Building a superpotential for the Haken exciton potential, one function at a time

In the continuum in three dimensions, H = −½∇² + V(r) in atomic units, with V(r) = −(1 + 0.25(e^(−2r) + e^(−4r)))/r. Bound the lowest level E with ℓ = 0 and with ℓ = 1 by factorizing H. Errors are relative to the binding energy.

Bounds are rounded outwards (lower ones down, upper ones up). Errors come from the printed numbers, unless stated otherwise.

For ℓ = 0 and any φ(r), let A = d/dr − 1/r + φ. On reduced radial functions H = ½A†A + L, where L = V + ½(φ′ + 2φ/r − φ²), so E ≥ inf L (Barta), as A†A ≥ 0. If the solution of Au = 0 has a finite norm and energy, it gives the upper bound ⟨L⟩. Maximizing inf L is a convex problem. Of 27 candidate terms, each step adds the one that does best and can be rounded and proved in interval arithmetic, with near ties going to the shorter formula. A few of the others, picked by rank, are compared with it, using unrounded and uncertified optima. The tables give each step's bounds, L at a few radii, and the time to round and prove the lower bound. Errors are measured from the middle of the node count's interval.

1. Alone, 1/(5 + r) leaves an error of 10%. Using e^(−0.2r) instead would make it 1.2 times as large, and using a constant instead would make it 8.2 times as large. With φ = 7.5/(5 + r), L = −1/r + 7.5/(r(5 + r)) − 31.875/(5 + r)² − 0.25e^(−2r)/r − 0.25e^(−4r)/r ≥ −0.676, tightest at r ≈ 1.1. Here u = r (5 + r)^(−15/2).
2. Adding r e^(−r²) removes 43% of the error. That gain would be 76% as large with e^(−5r), 54% with r/√(0.04 + r²) and under 1% with a constant. With φ = 7.5/(5 + r) − 0.1r e^(−r²), L = −1/r + 7.5/(r(5 + r)) − 31.875/(5 + r)² − 0.25e^(−2r)/r − 0.25e^(−4r)/r − 0.15e^(−r²) + 0.1r²e^(−r²) + 0.75r e^(−r²)/(5 + r) − 0.005r²e^(−2r²) ≥ −0.649, tightest at r ≈ 0.84. Here u = r (5 + r)^(−15/2) exp(−0.05e^(−r²)).
3. Adding e^(−0.2r) removes 56% of the error. That gain would be 99% as large with r e^(−5r), 80% with r e^(−0.04r²) and under 1% with 1/√r. With φ = 17/(5 + r) − 0.14r e^(−r²) − 1.9e^(−0.2r), φ′ = −17/(5 + r)² + 0.14(2r² − 1)e^(−r²) + 0.38e^(−0.2r) and L ≥ −0.629, tightest at r ≈ 0.65 and 1.8.
4. Adding e^(−5r) removes 79% of the error. That gain would be 90% as large with r/√(0.04 + r²). With φ = 22.63/(5 + r) − 0.056r e^(−r²) − 3.09e^(−0.2r) + 0.065e^(−5r), φ′ = −22.63/(5 + r)² + 0.056(2r² − 1)e^(−r²) + 0.618e^(−0.2r) − 0.325e^(−5r) and L ≥ −0.6168, tightest at r ≈ 0.71.
5. Adding r e^(−0.04r²) removes 55% of the error. That gain would be 94% as large with r/(25 + r²). With φ = 22.4/(5 + r) − 0.04r e^(−r²) − 3.06e^(−0.2r) + 0.094e^(−5r) + 0.0071r e^(−0.04r²), φ′ = −22.4/(5 + r)² + 0.04(2r² − 1)e^(−r²) + 0.612e^(−0.2r) − 0.47e^(−5r) + 0.000284(25 − 2r²)e^(−0.04r²) and L ≥ −0.615, tightest at r ≈ 0.22, 0.75 and 1.6.

A validated node count gives −0.61350687 < E < −0.61350686.
step | lower | error | upper | error | L(0.1) | L(0.54) | L(1.1) | L(2) | L(4) | time
1 | −0.676 | 10% | −0.6086 | 0.80% | −0.242 | −0.594 | −0.676 | −0.617 | −0.435 | 20 ms
2 | −0.649 | 5.8% | −0.6088 | 0.77% | −0.375 | −0.630 | −0.645 | −0.609 | −0.435 | 60 ms
3 | −0.629 | 2.5% | −0.61324 | 0.043% | −0.422 | −0.625 | −0.617 | −0.626 | −0.547 | 0.1 s
4 | −0.6168 | 0.54% | −0.6134990 | 0.0013% | −0.5974 | −0.6149 | −0.6146 | −0.6150 | −0.6033 | 0.3 s
5 | −0.615 | 0.24% | −0.6135014 | 0.00089% | −0.5928 | −0.6142 | −0.6143 | −0.6136 | −0.6063 | 0.3 s

Refitting without one term multiplies the final unrounded error by 9.0 (1/(5 + r)), 4.0 (r e^(−r²)), 6.4 (e^(−0.2r)), 8.7 (e^(−5r)) and 2.3 (r e^(−0.04r²)). At step 5 the dual optimum (uncertified), the lowest-energy distribution that these terms can't rule out, puts probabilities 0.0822, 0.3490, 0.5514 and 0.0174 at r ≈ 0.211, 0.709, 1.66 and 6.33. Its ⟨r⟩ ≈ 1.29 and ⟨V⟩ ≈ −1.36 compare with the true 1.26 and −1.37.

For ℓ = 1, L = V + ½(φ′ + 4φ/r − φ²).

1. Alone, e^(−0.05r) leaves an error of 21%. Using 1/(20 + r) instead would make it about the same, and using 1/√r instead would make it 1.5 times as large. With φ = 0.75e^(−0.05r), L = −1/r + 1.5e^(−0.05r)/r − 0.01875e^(−0.05r) − 0.28125e^(−0.1r) − 0.25e^(−2r)/r − 0.25e^(−4r)/r ≥ −0.152, tightest at r ≈ 5.1.
2. Adding r e^(−0.5r) removes 89% of the error. That gain would be 95% as large with r/(4 + r²). With φ = 0.75e^(−0.05r) − 0.195r e^(−0.5r), L = −1/r + 1.5e^(−0.05r)/r − 0.01875e^(−0.05r) − 0.28125e^(−0.1r) − 0.4875e^(−0.5r) + 0.04875r e^(−0.5r) + 0.14625r e^(−0.55r) − 0.0190125r²e^(−r) − 0.25e^(−2r)/r − 0.25e^(−4r)/r ≥ −0.1289, tightest at r ≈ 2.4 and 6.2.
3. Adding r/(1 + r²) removes 20% of the error. That gain would be 62% as large with r e^(−r²). With φ = 0.75e^(−0.05r) − 0.15r e^(−0.5r) − 0.127r/(1 + r²), φ′ = −0.0375e^(−0.05r) + 0.075(r − 2)e^(−0.5r) + 0.127(1 + r)(r − 1)/(1 + r²)² and L ≥ −0.1283, tightest at r ≈ 1.9 and 5.7.

A validated node count gives −0.12592 < E < −0.12591.
step | lower | error | upper | error | L(1) | L(2.7) | L(4.6) | L(7.2) | L(10) | time
1 | −0.152 | 21% | u ∉ L² | – | 0.116 | −0.116 | −0.151 | −0.144 | −0.124 | 30 ms
2 | −0.1289 | 2.4% | u ∉ L² | – | −0.0726 | −0.1286 | −0.1276 | −0.1279 | −0.1180 | 60 ms
3 | −0.1283 | 1.9% | u ∉ L² | – | −0.1173 | −0.1271 | −0.1275 | −0.1266 | −0.1157 | 0.1 s